An expectation value from energy bounds for a quartic-plus-octic potential on the line

(a) A particle on the line has H = −d²/dx² + V with V = x⁸ − x⁴/2 (ħ²/2m = 1). E₀ is its lowest energy. Enclose ⟨x²⟩₀, the average in the eigenstate of energy E₀.
(b) As in (a), with V = 4x⁸ − x⁴/2.
(c) As in (a), with V = 9x⁸ − x⁴/2.

Bounds are rounded outwards (lower ones down, upper ones up). Gaps and percentages come from the rounded numbers as printed.

(a) The ground state has no node, so work among even states. By symmetry all formulas are written for x > 0.

If H + λO ≥ e, then E₀ + λ⟨O⟩₀ ≥ e. With an upper bound on E₀, each sign of λ bounds ⟨O⟩₀ from one side. Here O = x². Take ψ = (1 + 7x²/4)φ with φ = e^(−7x²/4), so that ψ′/φ = −49x³/8. Averaging over the normalized φ², ⟨xⁿ⁺²⟩/⟨xⁿ⟩ = (n + 1)/7, so ⟨x²⟩ = 1/7, ⟨x⁴⟩ = 3/49, ⟨x⁶⟩ = 15/343, ⟨x⁸⟩ = 15/343, ⟨x¹⁰⟩ = 135/2401 and ⟨x¹²⟩ = 1485/16807. Then
  norm = ⟨49x⁴/16 + 7x²/2 + 1⟩ = 3/16 + 1/2 + 1 = 27/16
  kinetic = ⟨2401x⁶/64⟩ = 105/64
  potential = ⟨49x¹²/16 + 7x¹⁰/2 − 17x⁸/32 − 7x⁶/4 − x⁴/2⟩ = 1485/5488 + 135/686 − 255/10976 − 15/196 − 3/98 = 3699/10976
and E₀ ≤ (105/64 + 3699/10976)/(27/16) = 14471/12348 < 1.172. That decimal is used below.

For real W(x), integrating ‖ψ′ + Wψ‖² by parts gives H = A†A + U, with A = d/dx + W and U = V + W′ − W² (W(0) = 0 leaves no boundary term). As A†A ≥ 0, H ≥ inf U, and a number lies under U if the difference can be written with no negative term.

With λ = 3, V becomes x⁸ − x⁴/2 + 3x². For W = 12x⁴/25 + 46x/25,
  W′ = 48x³/25 + 46/25 and W² = 144x⁸/625 + 1104x⁵/625 + 2116x²/625
  U = 481x⁸/625 − 1104x⁵/625 − x⁴/2 + 48x³/25 − 241x²/625 + 46/25
  U − 183/100 = (x − 1)²[(x − 1/4)²(481x⁴/625 + 237x³/125 + 31331x²/10000 + 8x/5 + 4/25) + 20737x³/20000 + 14173x²/160000] + 7x⁷/250 + 49x⁶/2500 ≥ 0
so H + 3O ≥ 183/100 = 1.83. Hence ⟨O⟩₀ ≥ (183/100 − 1.172)/3 = 329/1500 > 0.219.

With λ = −3, V becomes x⁸ − x⁴/2 − 3x². For W = 11x⁴/12 + x²/3,
  W′ = 11x³/3 + 2x/3 and W² = 121x⁸/144 + 11x⁶/18 + x⁴/9
  U = 23x⁸/144 − 11x⁶/18 − 11x⁴/18 + 11x³/3 − 3x² + 2x/3
  U + 3/512 = (x − 1/2)²[(x − 3/2)²(23x⁴/144 + 23x³/36 + 307x²/288 + 59x/48 + 1/256) + 17x²/64 + 5x/192] + (5/192)(x − 3/8)² ≥ 0
so H − 3O ≥ −3/512 > −0.006. Hence ⟨O⟩₀ ≤ (−3/512 − 1.172)/(−3) < 0.393.

So 0.219 ≤ ⟨x²⟩₀ ≤ 0.393, a gap of 49% of the observable's standard deviation (0.357). Numerically (uncertified) ⟨x²⟩₀ ≈ 0.2929. On the same scale the lower bound misses it by 21%, and the upper by 28%.

(b) Take ψ = (1 + 3x²/2)φ with φ = e^(−9x²/4), so that ψ′/φ = −27x³/4 − 3x/2. Averaging over the normalized φ², ⟨xⁿ⁺²⟩/⟨xⁿ⟩ = (n + 1)/9, so ⟨x²⟩ = 1/9, ⟨x⁴⟩ = 1/27, ⟨x⁶⟩ = 5/243, ⟨x⁸⟩ = 35/2187, ⟨x¹⁰⟩ = 35/2187 and ⟨x¹²⟩ = 385/19683. Then
  norm = ⟨9x⁴/4 + 3x² + 1⟩ = 1/12 + 1/3 + 1 = 17/12
  kinetic = ⟨729x⁶/16 + 81x⁴/4 + 9x²/4⟩ = 15/16 + 3/4 + 1/4 = 31/16
  potential = ⟨9x¹² + 12x¹⁰ + 23x⁸/8 − 3x⁶/2 − x⁴/2⟩ = 385/2187 + 140/729 + 805/17496 − 5/162 − 1/54 = 709/1944
and E₀ ≤ (31/16 + 709/1944)/(17/12) = 8951/5508 < 1.626. That decimal is used below.

With λ = 5, V becomes 4x⁸ − x⁴/2 + 5x². For W = 7x/3,
  W′ = 7/3 and W² = 49x²/9
  U = 4x⁸ − x⁴/2 − 4x²/9 + 7/3
  U − 13/6 = 4x⁸ − x⁴/2 − 4x²/9 + 1/6 = (x² − 3/8)²(4x⁴ + 3x² + 32/27) + x⁴/432 + 13x²/576 ≥ 0
so H + 5O ≥ 13/6 > 2.166. Hence ⟨O⟩₀ ≥ (13/6 − 1.626)/5 = 811/7500 > 0.108.

With λ = −5, V becomes 4x⁸ − x⁴/2 − 5x². For W = 19x⁴/10 + 3x/5,
  W′ = 38x³/5 + 3/5 and W² = 361x⁸/100 + 57x⁵/25 + 9x²/25
  U = 39x⁸/100 − 57x⁵/25 − x⁴/2 + 38x³/5 − 134x²/25 + 3/5
  U − 31/729 = (x − 2/3)²[(x − 4/3)²(39x⁴/100 + 1029x³/800 + 6607x²/2400 + 971x/300 + 131/225) + 219x⁵/800 + 403x⁴/800] + (148/243)(x − 2/5)² ≥ 0
so H − 5O ≥ 31/729 > 0.042. Hence ⟨O⟩₀ ≤ (31/729 − 1.626)/(−5) < 0.317.

So 0.108 ≤ ⟨x²⟩₀ ≤ 0.317, a gap of 79% of the observable's standard deviation (0.263). Numerically (uncertified) ⟨x²⟩₀ ≈ 0.2150. On the same scale the lower bound misses it by 41%, and the upper by 39%.

(c) Take ψ = (1 + 3x²)φ with φ = e^(−3x²), so that ψ′/φ = −18x³. Averaging over the normalized φ², ⟨xⁿ⁺²⟩/⟨xⁿ⟩ = (n + 1)/12, so ⟨x²⟩ = 1/12, ⟨x⁴⟩ = 1/48, ⟨x⁶⟩ = 5/576, ⟨x⁸⟩ = 35/6912, ⟨x¹⁰⟩ = 35/9216 and ⟨x¹²⟩ = 385/110592. Then
  norm = ⟨9x⁴ + 6x² + 1⟩ = 3/16 + 1/2 + 1 = 27/16
  kinetic = ⟨324x⁶⟩ = 45/16
  potential = ⟨81x¹² + 54x¹⁰ + 9x⁸/2 − 3x⁶ − x⁴/2⟩ = 1155/4096 + 105/512 + 35/1536 − 5/192 − 1/96 = 1939/4096
and E₀ ≤ (45/16 + 1939/4096)/(27/16) = 13459/6912 < 1.948. That decimal is used below.

With λ = 7, V becomes 9x⁸ − x⁴/2 + 7x². For W = 8x/3,
  W′ = 8/3 and W² = 64x²/9
  U = 9x⁸ − x⁴/2 − x²/9 + 8/3
  U − 21/8 = 9x⁸ − x⁴/2 − x²/9 + 1/24 = (x² − 1/4)²(9x⁴ + 32x²/9 + 2/3) + 17x⁶/18 + 7x⁴/144 ≥ 0
so H + 7O ≥ 21/8 = 2.625. Hence ⟨O⟩₀ ≥ (21/8 − 1.948)/7 = 677/7000 > 0.096.

With λ = −7, V becomes 9x⁸ − x⁴/2 − 7x². For W = 17x⁴/6 + 3x/4,
  W′ = 34x³/3 + 3/4 and W² = 289x⁸/36 + 17x⁵/4 + 9x²/16
  U = 35x⁸/36 − 17x⁵/4 − x⁴/2 + 34x³/3 − 121x²/16 + 3/4
  U − 1/20 = (x − 3/5)²[(x − 1)²(35x⁴/36 + 28x³/9 + 63x²/10 + 5471x/900 + 799/900) + 5881x/2700 + 317/300] + 7793x³/67500 + 1801x²/30000 ≥ 0
so H − 7O ≥ 1/20 = 0.05. Hence ⟨O⟩₀ ≤ (1/20 − 1.948)/(−7) = 949/3500 < 0.272.

So 0.096 ≤ ⟨x²⟩₀ ≤ 0.272, a gap of 79% of the observable's standard deviation (0.222). Numerically (uncertified) ⟨x²⟩₀ ≈ 0.1811. On the same scale the lower bound misses it by 38%, and the upper by 41%.